38 particles with the Coulomb repulsion 1/r in a periodic 2D cell

38 identical classical particles lie in a periodic cell of area 38, which is a rhombus with cos γ = 1/4. They and their images interact by v(r) = 1/r, in a uniform neutralizing background. Enclose e₀, the least value of the energy per particle e.

Bounds, including those on the frustration, are rounded outwards (lower ones down, upper ones up) after allowing for numerical error, which can move even a round value. Gaps come from the printed bounds.

The edges are 6.265, 6.265, and the wave exp(2πik·x) with indices (n₁ n₂) has k² = q/73.587, where q = 2n₁² + 2n₂² − n₁n₂. Take Ewald's split v = s + w with s = erfc(√π r)/r, and let a hat denote the Fourier transform. Then e = b + ½ Σ s(r) + ½ Σ m ŵ(k). The first sum is over a particle's partners and images, averaged over particles, and the second over k ≠ 0, with m = |Σ exp(2πik·x)|²/1444. The constant is b = [−ŝ(0) − w(0)]/2 = −2. Both sums are nonnegative, so e₀ ≥ −2.0001.

A Bravais lattice fits if its reciprocal basis has integer indices with determinant ±38. The best found are:
basis | q | first three r (partners) | ½ Σ s | ½ Σ m ŵ | e, at most
(6 4) (5 −3) | 80, 83 | 1.043 (2), 1.062 (2), 1.124 (2) | 0.0202105 | 0.0202105 | −1.95957
(1 6) (6 −2) | 68, 92 | 0.961 (2), 1.118 (2), 1.177 (2) | 0.02385 | 0.02385 | −1.95230
(5 −2) (4 6) | 68, 80 | 0.961 (2), 1.043 (2), 1.369 (2) | 0.02581 | 0.02581 | −1.9483
(5 4) (2 −6) | 62, 92 | 0.918 (2), 1.118 (2), 1.277 (2) | 0.0290 | 0.0290 | −1.9420
None of 304 numerical descents beats the first.

Following Delsarte and Yudin, move a function g(x) = Σ g_k cos(2πk·x)/38 from the first sum to the second. Both stay nonnegative if g lies below s summed over images and g_k ≥ −ŵ(k), and the bound rises by [g₀ − g(0)]/2. Linear programs find g, and Taylor bounds on boxes prove the inequality. Gaps are relative to the 0.0404 between b and the upper bound. Unused waves have g_k = 0, so their ½ Σ m ŵ is dropped, which is listed for the best trial on the same scale. The relaxed (dual) optimum can give an unused wave an impossible m ≤ −0.002, and the first with k² < 5.5 is named.
q up to | waves | lower bound | gap | dropped | violated | seconds
23 | 40 | −1.9956 | 89% | 50% | m(3 3) = −0.61 | 0.2
48 | 82 | −1.9848 | 62% | 50% | m(5 0) = −0.49 | 0.2
80 | 134 | −1.9781 | 46% | 29% | m(7 −1) = −0.17 | 0.5
162 | 268 | −1.96032 | 1.9% | under 0.1% | m(9 5) = −0.21 | 1.1 (second of two passes)
245 | 396 | −1.95987 | 0.74% | under 0.1% | m(10 8) = −0.045 | 1.5
368 | 602 | −1.95984 | 0.67% | under 0.1% | m(14 5) = −0.071 | 3.2
So −1.95984 ≤ e₀ ≤ −1.95957.

Some waves of the best certificate, with m averaged over those related by symmetry (uncertified; 0 means zero within the solvers' tolerance):
indices | number | q | k | ŵ | ŵ + g_k | m, relaxed | m, trial
(1 0) | 4 | 2 | 0.165 | 4.12 | 4.15 | 0 | 0
(1 1) | 2 | 3 | 0.202 | 3.03 | 3.06 | 0 | 0
(1 −1) | 2 | 5 | 0.261 | 1.97 | 1.99 | 0 | 0
(4 −3) | 4 | 62 | 0.918 | 0.0233 | 0.00554 | 0 | 0
(5 −2) | 4 | 68 | 0.961 | 0.0166 | 0.0023 | 0 | 0
(6 1) | 4 | 68 | 0.961 | 0.0166 | 0.0015 | 0 | 0
(6 2) | 4 | 68 | 0.961 | 0.0166 | 0.0012 | 0 | 0
(6 0) | 4 | 72 | 0.989 | 0.0133 | 0.00016 | 0 | 0
(6 3) | 4 | 72 | 0.989 | 0.0133 | 0.00035 | 0 | 0
(5 5) | 2 | 75 | 1.010 | 0.0113 | 0 | 0.037 | 0
(4 −4) | 2 | 80 | 1.043 | 0.00859 | 0 | 0.078 | 0
(6 −1) | 4 | 80 | 1.043 | 0.00859 | 0 | 0.15 | 0
(6 4) | 4 | 80 | 1.043 | 0.00859 | 0 | 0.38 | 0.50
(5 −3) | 4 | 83 | 1.062 | 0.00731 | 0 | 0.33 | 0.50
(6 −2) | 4 | 92 | 1.118 | 0.00453 | 0 | 0.051 | 0
(6 5) | 4 | 92 | 1.118 | 0.00453 | 0 | 0.061 | 0
(7 2) | 4 | 92 | 1.118 | 0.00453 | 0 | 0.071 | 0
(7 1) | 4 | 93 | 1.124 | 0.00430 | 0 | 0.37 | 0.50
(7 3) | 4 | 95 | 1.136 | 0.00387 | 0 | 0.033 | 0
(7 0) | 4 | 98 | 1.154 | 0.00331 | 0 | 0.011 | 0
Over all waves, and from unrounded values, the trial's ½ Σ (ŵ + g_k) m is under 1% of the gap, and its pairs' s − g is the rest.

The infinite triangular crystal has e = −1.960516. This cell provably frustrates it, by between 0.00067 and 0.00095 per particle.